Three different atoms in a one-dimensional trap

Atoms A, B and C of masses 2, 1 and 1 move on a continuous line, each in a harmonic trap with ħ = ω = 1. Pairs repel by gδ(x − x′), with g(AB) = 0, g(AC) = 10 and g(BC) = 3. E is the third level of even parity of the internal motion, without the centre of mass's ½.

Bounds are rounded outwards (lower ones down, upper ones up). Gaps come from the printed numbers.

In mass-scaled coordinates this is a plane oscillator, where a pair of reduced mass μ makes a δ line of strength γ = g√μ: 10√(2/3) = 8.1650 for AC and 3√(1/2) = 2.1213 for BC. Each ordering fills a wedge of angle φ, with cos²φ = (2/3) × (2/3)/2² = 1/9 (70.529°) for BAC, cos²φ = (2/3) × (1/2)/1² = 1/3 (54.736°) for ABC and cos²φ = (2/3) × (1/2)/1² = 1/3 (54.736°) for ACB. Free levels are 1, 3, 3, 3, 5, 5, 5, 5, …, and hard cores on all three pairs give 1 + 180°/54.736° in ACB, so 3 ≤ E ≤ 4.289.

In the free states with (2, 0), (1, 1) and (0, 2) quanta along and across AB, √π V = 8.1650 × [[11/27, −4/27, 4/27], [−4/27, 8/27, 10/27], [4/27, 10/27, 43/54]] + 2.1213 × [[1/3, 0, 1/3], [0, 2/3, −1/3], [1/3, −1/3, 1/2]] ≈ [[4.034, −1.210, 1.917], [−1.210, 3.833, 2.317], [1.917, 2.317, 7.562]], with eigenvalues 1.282, 5.144 and 9.004, so first order estimates 3 + 5.144/√π = 5.902, beyond even the hard-core value.

Weinstein weakens each line by letting it act on only n Hermite modes. With G their free resolvent, each negative eigenvalue of 1/γ + G(ε) is a level lifted above ε. Take ε = 3.28 and the mode exp(−x²/2), which leaves 2.78 for the motion across. On one line G = Γ(−1.14)/2Γ(−0.64) = −0.8945. Between lines √π G = Σⱼ C(2j, j) 4⁻ʲ cos²ʲφ/(2j + 1 − ε):
AC and BC: −1/2.28 − (1/6)/0.28 + (1/24)/1.72 + (5/432)/3.72 + (35/10368)/5.72 + …, so the whole series gives G = −0.5674.
On AC and BC, 1/γ + G = [[0.1225 − 0.8945, −0.5674], [−0.5674, 0.4714 − 0.8945]], with eigenvalues −1.19 and −0.0039. Of four free levels under 3.28, two can stay, so E ≥ 3.28. At 3.33, [[−0.609, −0.511], [−0.511, −0.260]] lifts one of four, too few.

Rayleigh–Ritz with polynomials in each wedge's polar coordinates gives upper bounds. Gaps are relative to the shift from 3, about 0.879.
n | trial functions | lower | upper | gap | time
1 | hard cores | 3.28 | 4.29 | 115% | 50 ms
2 | 19 | 3.877 | 3.961 | 9.6% | 50 ms
4 | 61 | 3.87844 | 3.87873 | 0.033% | 60 ms
8 | 127 | 3.878621 | 3.878704 | 0.0094% | 90 ms
16 | 271 | 3.878674 | 3.878703 | 0.0033% | 0.17 s
32 | 433 | 3.8786925 | 3.8787020 | 0.0011% | 0.40 s
So 3.8786925 ≤ E ≤ 3.8787020. Eight modes give 3.454 without AC (whose trial ⟨V⟩ is 0.167) and 3.804 without BC (whose trial ⟨V⟩ is 0.048).

The same methods enclose the other low levels of this symmetry.
level | free | bounds (lower at n = 8) | all cores hard
lowest | 1 | [2.21954, 2.22034] | 1 + 180°/70.529° ≈ 3.552 in BAC
second | 3 | [3.545346, 3.545393] | 1 + 180°/54.736° ≈ 4.289 in ABC
fourth | 3 | [4.1703, 4.1724] | 3 + 180°/70.529° ≈ 5.552 in BAC
fifth | 5 | [5.137315, 5.137316] | 1 + 360°/70.529° ≈ 6.104 in BAC
sixth | 5 | [5.49655, 5.49670] | 3 + 180°/54.736° ≈ 6.289 in ABC

Scaling all couplings:
g(AC), g(BC) | lower at n = 16 | upper
1, 0.3 | 3.2583252 | 3.2583310
5, 1.5 | 3.715410 | 3.715441
20, 6 | 4.021445 | 4.021468
100, 30 | 4.2254330 | 4.2254350